Moment hierarchy for the spin-1/2 Heisenberg model on a bond-depleted checkerboard lattice, J = (1, 1, 1, 1)

Spins 1/2 sit on an infinite checkerboard lattice with 1/6 of its bonds removed. Its 2D cell has eight sites (A1 to A8), and A5(1,−1) is A5 shifted by (1,−1) cells. Each cell's 20 bonds form four symmetry classes:
class 1, J₁ = 1: A1–A6, A1–A8, A2–A4, A2–A7, A3–A4, A3–A7, A5–A6, A5–A8 (making squares)
class 2, J₂ = 1: A1–A2, A3–A5(1,−1), A4–A6(1,0), A7–A8(0,−1) (making dimers)
class 3, J₃ = 1: A1–A5, A2–A3, A4–A7, A6–A8 (making dimers)
class 4, J₄ = 1: A1–A5(0,−1), A2–A3(−1,0), A4–A7(0,1), A6–A8(−1,0) (making dimers)
H = Σ J Sᵢ·Sⱼ counts each bond once, with ħ = 1. Bound the ground-state energy per site, e.

Bounds and proved ranges are rounded outwards (lower ends down, upper ends up), and a tiny safety margin can shift even round values. Gaps and percentages come from the printed numbers.

Let c₁, c₂, c₃, c₄ be the means of ⟨S·S⟩ over each class. Then e = c₁ + 0.5 c₂ + 0.5 c₃ + 0.5 c₄. Adding angular momenta shows 2c₁ + c₂ + c₃ + c₄ ≥ −7/4 on a five-arm star (A1, A2, A5, A6, A8, A5(0,−1)). Multiplying by 0.5 gives e ≥ −0.8750.

Any state bounds e from above. These repeat a unit along the given cell vectors, perhaps with commuting or disjoint gates on top, so that interval arithmetic can evaluate them on the infinite lattice.
optimized unit | repeated by | e ≤
eight unentangled spins | (1,0) (0,1) | −0.375 + 10⁻⁶
eight spins with 20 commuting gates exp(−iθSᶻSᶻ), one a bond, in local axes | (1,0) (0,1) | −0.5369
one 16-site cluster | (1,1) (1,−1) | −0.4977
one 16-site cluster joined by three 4-site gates | (1,1) (1,−1) | −0.5637

The matrix ⟨P†Q⟩ over any list of operators is positive semidefinite in every state. A ground state averaged over symmetries keeps its energy, so entries can be equated under translations and 8 point operations, and many vanish or coincide by spin symmetries and time reversal. Optimizing over the remaining entries, or moments, is a semidefinite program, whose dual certificate is verified in interval arithmetic. The list is centred on A1, with 1 included, and reach is the sum of an operator's sites' distances from the centre, in bonds. For example, with A1, A6, A2 as sites 0 to 2, the matrix's real part, summed over components, includes
P \ Q | S₀ | S₁ | S₂ | iS₀×S₁ | iS₀×S₂
S₀ | 3/4 | c₁ | c₂ | −c₁ | −c₂
S₁ | c₁ | 3/4 | ⟨S₁·S₂⟩ | c₁ | 0
S₂ | c₂ | ⟨S₁·S₂⟩ | 3/4 | 0 | c₂
iS₀×S₁ | −c₁ | c₁ | 0 | 3/8 − (1/2)c₁ | (1/2)⟨S₁·S₂⟩
iS₀×S₂ | −c₂ | 0 | c₂ | (1/2)⟨S₁·S₂⟩ | 3/8 − (1/2)c₂

rung | operators added (how many) | moments | e ≥ | relative gap to −0.5637 | uncertified c₁, c₂, c₃, c₄ | seconds
1 | Sᵢ to reach 1 (6) | 11 | −1.1251 | 99.6% | −0.25, −0.75, −0.25, −0.75 | <0.1
2 | Sᵢ to reach 3 (44) | 93 | −1.1251 | 99.6% | 0.00, −0.75, −0.75, −0.75 | <0.1
3 | Sᵢ·Sⱼ on bonds to reach 3 (22) | 190 | −0.8073 | 43% | −0.05, −0.52, −0.49, −0.51 | <0.1
4 | Sᵢ×Sⱼ on bonds to reach 3 (22) | 377 | −0.6310 | 12% | −0.11, −0.40, −0.24, −0.41 | 0.1
5 | rank-2 SᵢSⱼ on bonds to reach 3 (22) | 377 | −0.6310 | 12% | −0.11, −0.40, −0.24, −0.41 | 0.1
6 | products of spins two steps apart to reach 2 (60) | 914 | −0.6244 | 11% | −0.11, −0.40, −0.24, −0.41 | 0.7
7 | three-spin products to reach 2 (40) | 1274 | −0.6241 | 11% | −0.11, −0.39, −0.24, −0.41 | 1
8 | Sᵢ·Sⱼ on bonds to reach 4 (32); Sᵢ×Sⱼ on bonds to reach 4 (32); rank-2 SᵢSⱼ on bonds to reach 4 (32); three-spin products to reach 4 (152) | 4313 | −0.6139 | 8.9% | −0.09, −0.40, −0.24, −0.41 | 31
Rank 2 is the symmetric traceless part of the tensor product, and pairs two steps apart get all three products. Three-spin products live on connected triples, as Sᵢ(Sⱼ·Sₖ) and Sᵢ·(Sⱼ×Sₖ). The levels of a two-arm star require c₂ + c₄ ≥ −1, but rungs 1, 2 and 3 have −1.50, −1.50 and −1.03. Rung 4 has −0.81.

Starting from rung 7's −0.6241, each group of operators is either dropped or extended by one shell, and the extensions' gains were used to choose rung 8:
operators | e ≥ if dropped | next reach (how many) | moments | e ≥ if extended
Sᵢ | −0.6426 | 4 (75) | 2110 | −0.6216
Sᵢ·Sⱼ on bonds | −0.6242 | 4 (32) | 1404 | −0.6241
Sᵢ×Sⱼ on bonds | −0.6374 | 4 (32) | 1534 | −0.6232
rank-2 SᵢSⱼ on bonds | −0.6241 | 4 (32) | 1664 | −0.6241
products of spins two steps apart | −0.6305 | 3 (120) | 2072 | −0.6236
three-spin products | −0.6244 | 3 (100) | 1781 | −0.6162
Dropping Sᵢ costs most, 0.0185 or 31% of that rung's gap. Of the extensions that were run, that of three-spin products gains most, 0.0079 or 13% of that rung's gap. Adding Sᵢ·Sⱼ on bonds gained 0.3178 at first, but only 0.0001 of that is lost by dropping them now.

Rung 8 raises the −0.8750 worked out above to −0.6139, with a separate certificate that isn't printed. So −0.6139 ≤ e ≤ −0.5637, which is 0.1887 to 0.2389 below the unentangled state's −0.375. Diagonalizing 16 sites with periods (1,1) (1,−1) gives an uncertified −0.6205, which the lower bound rules out for the infinite lattice. Minimizing and maximizing a mean under rung 7 and e ≤ −0.5637 bounds it too.
symmetry-averaged mean | rung 8, uncertified | best trial state | proved range
c₁ | −0.088 | −0.053 | −0.348 to 0.021
c₂ | −0.397 | −0.387 | −0.629 to −0.110
c₃ | −0.242 | −0.253 | not run
c₄ | −0.412 | −0.381 | −0.637 to −0.123
S·S on A1–A3(−1,0) (2 steps) | 0.216 | not run | ≥ 0.008
S·S on A1–A4 (2 steps) | 0.025 | not run | −0.183 to 0.175
S·S on A1–A7(−1,0) (3 steps) | −0.020 | not run | −0.261 to 0.216
S·S on A1–A2(−1,0) (3 steps) | −0.165 | not run | not run
S·S on A1–A5(−1,−1) (4 steps) | −0.124 | not run | not run

At other values of J₂, rung 7 and a state with commuting gates, its repeating unit and angles chosen afresh for each row, give these bounds, beside the rung's uncertified means:
J₂ | e ≥ | e ≤ | relative gap | c₁ | c₂ | c₃ | c₄ | S·S on A1–A3(−1,0)
0.25 | −0.5228 | −0.4397 | 19% | −0.15 | −0.13 | −0.20 | −0.50 | 0.10
0.5 | −0.5454 | −0.4653 | 17% | −0.13 | −0.23 | −0.23 | −0.48 | 0.16
0.75 | −0.5795 | −0.4975 | 16% | −0.12 | −0.32 | −0.24 | −0.44 | 0.19
1.25 | −0.6777 | −0.5839 | 16% | −0.10 | −0.46 | −0.22 | −0.37 | 0.21
1.5 | −0.7390 | −0.6386 | 16% | −0.09 | −0.52 | −0.19 | −0.33 | 0.21
2 | −0.8796 | −0.7720 | 14% | −0.08 | −0.60 | −0.14 | −0.26 | 0.18